Ising model on the ruby lattice, with J₁, J₂, J₅ and h

The infinite ruby lattice has sites (−1,−1), (2,−1), (1,1), (3,1), (−1,2), (1,3), repeated with periods (5,0) and (0,5), with metric R² = x² + xy + y². Each site has a spin σ = ±1, and H = Σ J σᵢσⱼ − Σ h σᵢ, counting each pair once, with couplings labelled by symmetry class.

class | R² | example | pairs per site
1 | 3 | (2,−1) to (1,1) | 1
2 | 4 | (1,1) to (3,1) | 1
5 | 12 | (−1,−1) to (1,1) | 1/2

Bound the ground-state energy per site, E₀, for (J₁, J₂, J₅, h) = (3, 2, 2, 10), (−10, 7, 9, 14), (6, 1, 1, 2), (4, −3, −1, 7), (3, −1, −2, 2) and (5, −2, −2, 5).

With spatial averages M = ⟨σ⟩ and C = ⟨σᵢσⱼ⟩, the energy per site is E = J₁C₁ + J₂C₂ + (1/2)J₅C₅ − hM. An inequality that holds in every state of a small cluster can be averaged over all the cluster's symmetry images. That makes it a linear constraint on these moments in any configuration, periodic or not. Below, a, b, c, … are the values on a cluster's sites, in order, and brackets give the classes of their pairs. Each step adds a constraint that the last optimum violates, and minimizes E again. The steps were picked from a wider search, with the final certificate known.

For (3, 2, 2, 10), E = −10M + 3C₁ + 2C₂ + C₅. Term by term, E ≥ −16 at the moments (M, C₁, C₂, C₅) = (1, −1, −1, −1).
On the pair a (2,−1), b (1,1) [in class 1], L₁ = ⟨(1−a)(1−b)⟩ = 1 − 2M + C₁ ≥ 0. It was −2 at the last optimum; now linear programming gives E ≥ −10 at (1, 1, −1, −1).
On (1,1), (3,1) [in class 2], L₂ = ⟨(1−a)(1−b)⟩ = 1 − 2M + C₂ ≥ 0. It was −2; now E ≥ −6 at (1, 1, 1, −1).
On (−1,−1), (1,1) [in class 5], L₃ = ⟨(1−a)(1−b)⟩ = 1 − 2M + C₅ ≥ 0. It was −2, but (0, −1, −1, −1) still reaches −6.
On the equilateral triangle a (1,1), b (3,1), c (1,3) [all pairs in class 2], ⟨(a+b+c)²⟩ = 3 + 6C₂ ≥ 1, as the sum is odd, so L₄ = 1 + 3C₂ ≥ 0. It was −2; now E ≥ −16/3 at (1/3, −1/3, −1/3, −1/3).
The certificate is E + 16/3 = 3L₁ + L₂ + L₃ + (1/3)L₄, in which no term is negative. From above, a search of periodic cells suggests σ = −1 only at (−1,−3), (1,−2), (1,1), (2,4), with periods (5,0), (−5,10) (12-site cell). Per cell 8 of 12, 8 of 12 and 4 of 6 pairs are antiparallel, which matches the optimum, so E₀ = −16/3.
Relative to the ordering energy (a uniformly random configuration’s energy minus this one’s), 16/3, the gap went 200%, 88%, 13%, 13%, 0, and dropping one constraint reopens it to 88% (L₁), 25% (L₂), 13% (L₃) or 13% (L₄). For general couplings the multipliers are J₁ on L₁, (h − 2J₁ − J₅)/2 on L₂, J₅/2 on L₃ and (2J₁ + 2J₂ + J₅ − h)/6 on L₄. Varying h alone, the proof holds for 8 ≤ h ≤ 12. Below 8 the structure is beaten by σ = −1 only where y ≡ 1, 4, 7, 8 mod 10 (12-site cell), with moments (0, −1, −1/3, −1). Above 12 it is beaten by σ = +1 everywhere, with moments (1, 1, 1, 1).

For (−10, 7, 9, 14), E = −14M − 10C₁ + 7C₂ + (9/2)C₅. With L₁ to L₄, E ≥ −37/2 at (1/3, 1, −1/3, −1/3).
On a (2,−1), b (−2,1), c (−1,2), d (1,1) [bc, cd, da in class 1; ab in 5], one of a ≠ b, b = c, c = d, d = a must fail. Their failure rates obey (1 + C₅)/2 + 3(1 − C₁)/2 ≥ 1, or L₅ = 2 − 3C₁ + C₅ ≥ 0. It was −4/3; now E ≥ −253/18 at (1/3, 5/9, −1/3, −1/3).
The certificate is E + 253/18 = (35/6)L₂ + (7/6)L₃ + (7/18)L₄ + (10/3)L₅. Take σ = −1 only where 3x − 2y ≡ 1, 2, 8, 9 mod 15 (18-site cell). Per cell 4 of 18, 12 of 18 and 6 of 9 pairs are antiparallel, which matches the optimum, so E₀ = −253/18.
Relative to the ordering energy, 253/18, the gap went 32%, 0, and dropping one constraint reopens it to 55% (L₂), 5.5% (L₃), 5.5% (L₄) or 32% (L₅). As M = 1/3 − (1/2)L₂ + (1/6)L₄, any configuration within ε of E₀ has 1/3 − (3/35)ε ≤ M ≤ 1/3 + (3/7)ε.

For (6, 1, 1, 2), E = −2M + 6C₁ + C₂ + (1/2)C₅. With L₁ to L₅, E ≥ −41/6 at (0, −1, −1/3, −1).
The certificate is E + 41/6 = L₁ + (1/3)L₄ + 5(1 + C₁) + (1/2)(1 + C₅). Take σ = −1 only where y ≡ 1, 4, 7, 8 mod 10 (12-site cell). Per cell 12 of 12, 8 of 12 and 6 of 6 pairs are antiparallel, which matches the optimum, so E₀ = −41/6.
Relative to the ordering energy, 41/6, dropping one constraint reopens the gap to 4.9% (L₁) or 9.8% (L₄). For general couplings the multipliers are h/2 on L₁, J₂/3 on L₄, (2J₁ − h)/2 on (1 + C₁) and J₅/2 on (1 + C₅). Varying h alone, the proof holds for 0 ≤ h ≤ 12.

For (4, −3, −1, 7), E = −7M + 4C₁ − 3C₂ − (1/2)C₅. With L₁ to L₅, E ≥ −15/2 at (0, −1, 1, 1).
On the sites of L₅, one of a = b, b ≠ c, c ≠ d, d ≠ a must fail. Their failure rates obey (1 − C₅)/2 + 3(1 + C₁)/2 ≥ 1, or L₆ = 2 + 3C₁ − C₅ ≥ 0. It was −2; now E ≥ −43/6 at (1/3, −1/3, 1, 1).
On (1,1), (3,1), (−1,2) [ac in 1; ab in 2; bc in a further class 6, with R² = 13], (a−b+c)² ≥ 1 gives 1 + C₁ − C₂ − C₆ ≥ 0. On (2,−1), (−2,1), (1,3) [ab in 5; ac in 6; bc in a further class 7, with R² = 19], (a−b+c)² ≥ 1 gives 1 − C₅ + C₆ − C₇ ≥ 0. On a (2,−1), b (4,−1), c (1,1), d (3,1), e (−1,2), f (4,2), g (2,4) [ac, bd, ce, df in 1; ab, cd, fg in 2; ad, bc, dg in a further class 3, with R² = 7; ae, bf in a further class 4, with R² = 9; cf, cg, de in 6; af, be, bg, eg in 7; ag, ef in a further class 8′, with R² = 25], ⟨(2a−b+c+d+e+2f−g−2)²⟩ = 17 − 20M + 8C₁ − 6C₂ + 4C₆ + 6C₇ ≥ 1, so 8 − 10M + 4C₁ − 3C₂ + 2C₆ + 3C₇ ≥ 0. Adding these three with weights 5, 3 and 1 cancels C₆ and C₇ and leaves L₇ = 16 − 10M + 9C₁ − 8C₂ − 3C₅ ≥ 0. It was −4/3; now E ≥ −7 at (1/2, 0, 1, 1).
The certificate is E + 7 = (23/8)L₁ + (1/8)L₇ + 2(1 − C₂) + (1/8)(1 − C₅). Take σ = −1 only at (−1,−3), (−3,−1), (−1,−1), (1,1), (3,1), (1,3), with periods (10,0), (0,10) (24-site cell). Per cell 12 of 24, 0 of 24 and 0 of 12 pairs are antiparallel, which matches the optimum, so E₀ = −7.
Relative to the ordering energy, 7, the gap went 7.1%, 2.4%, 0, and dropping one constraint reopens it to 19% (L₁) or 2.4% (L₇). The simpler choice of σ = −1 only where x ≡ 1, 3 mod 5 (6-site cell) has moments (0, −1, 1, −1), so the certificate's nonzero terms are L₇ = 2 and 1 − C₅ = 2, and it lies (1/8)·2 + (1/8)·2 = 1/2 above the lower bound.

For (3, −1, −2, 2), E = −2M + 3C₁ − C₂ − C₅. With L₁ to L₇, E ≥ −7/2 at (1/3, −1/3, 5/6, 1).
On a (1,−2), b (6,−2), c (2,−1), d (4,−1), e (1,1), f (3,1), g (−1,2), k (4,2), l (−1,4), m (2,4), add these lines, whose means follow the arrows:
  −(c + d + e + f) − 2(g + k) → −8M
  3(eg + fk) + 2(ac + bd) + ce + df → 12C₁
  −2(cd + ef + gl + km) → −8C₂
  −3(ag + bk) → −6C₅
  2lm − (ae + bf) → 0, in class 4
Over 2¹⁰ states the least sum is −18, so L₈ = 9 − 4M + 6C₁ − 4C₂ − 3C₅ ≥ 0. It was −2/3; now E ≥ −17/5 at (1/5, −3/5, 1, 1/5).
On a (1,−2), b (6,−2), c (2,−1), d (4,−1), e (−2,1), f (1,1), g (3,1), k (6,1), l (−1,2), m (4,2), o (1,3), p (−1,4), r (2,4), s (−2,6), t (1,6), add:
  −3(a + b + c + d + e + k + l + m + p + r + s + t) − 4(f + g + o) → −48M
  12(ac + bd + el + km + ps + rt) + 3(cf + dg + fl + gm + op + or) → 90C₁
  −4(fg + fo + go) − 18(cd + lp + mr) → −66C₂
  −6(al + bm + ce + dk + pt + rs) → −36C₅
  3(af + bg + ef + gk + os + ot) − 6(ae + bk + st) → 0, in class 4
  6(ab + es + kt) − 6(cr + dp + lm) → 0, in class 8′
Over 2¹⁵ states the least sum is −132, so L₉ = 22 − 8M + 15C₁ − 11C₂ − 6C₅ ≥ 0. It was −4/5; now E ≥ −91/27 at (7/27, −13/27, 23/27, 5/9).
The certificate is E + 91/27 = (5/9)L₁ + (1/3)L₆ + (4/27)L₈ + (1/27)L₉. Take σ = −1 only at (4,−6), (6,−4), (−6,−3), (−1,−3), (−6,−1), (−3,−1), (−1,−1), (7,−1), (1,1), (3,1), (−6,2), (1,3), (−6,4), (7,4), (−4,6), (−2,6), (1,6), (3,6), (−4,8), (1,8), with periods (15,0), (0,15) (54-site cell). Per cell 40 of 54, 4 of 54 and 6 of 27 pairs are antiparallel, which matches the optimum, so E₀ = −91/27.
Relative to the ordering energy, 91/27, the gap went 3.8%, 0.88%, 0, and dropping one constraint reopens it to 12% (L₁), 19% (L₆), 1.6% (L₈) or 0.88% (L₉). The simpler choice of σ = −1 only at (−1,−3), (−3,−1), (−1,−1), (1,1), (3,1), (1,3), (4,4), (6,6), with periods (10,0), (0,10) (24-site cell) has moments (1/3, −1/3, 2/3, 1), so the certificate's nonzero term is L₉ = 1, and it lies (1/27)·1 = 1/27 above the lower bound.

For (5, −2, −2, 5), E = −5M + 5C₁ − 2C₂ − C₅. With L₁ to L₉, E ≥ −43/7 at (1/7, −5/7, 1, −1/7).
The certificate is E + 43/7 = (31/14)L₁ + (4/7)L₆ + (1/14)L₉ + (17/14)(1 − C₂). Take σ = −1 only at (−1,−8), (4,−8), (11,−7), (−3,−6), (−1,−6), (2,−6), (4,−6), (−7,−4), (6,−4), (8,−4), (11,−4), (−1,−3), (6,−2), (11,−2), (−3,−1), (−1,−1), (−7,1), (1,1), (3,1), (6,1), (8,1), (11,1), (1,3), (6,3), (11,3), (−6,4), (−4,6), (−1,7), (4,7), (9,7), (−3,9), (−1,9), (2,9), (4,9), (7,9), (9,9), (−7,11), (11,11), with periods (20,0), (0,20) (96-site cell). Per cell 76 of 96, 4 of 96 and 18 of 48 pairs are antiparallel, and the moments are (5/24, −7/12, 11/12, 1/4), so −43/7 ≤ E₀ ≤ −145/24. The gap, (17/14)·(1/12) = 17/168, comes from 1 − C₂ = 1/12. The search did not close it.
Relative to the ordering energy, 145/24, the gap is 1.7%, and dropping one constraint widens it to 21% (L₁), 4.8% (L₆) or 2.6% (L₉). The simpler choice of σ = −1 only where x ≡ 1, 3 mod 5 (6-site cell) has moments (0, −1, 1, −1), so the certificate's nonzero term is L₉ = 2, and it lies (1/14)·2 = 1/7 above the lower bound.

The searches whose results were kept took 0.9 s.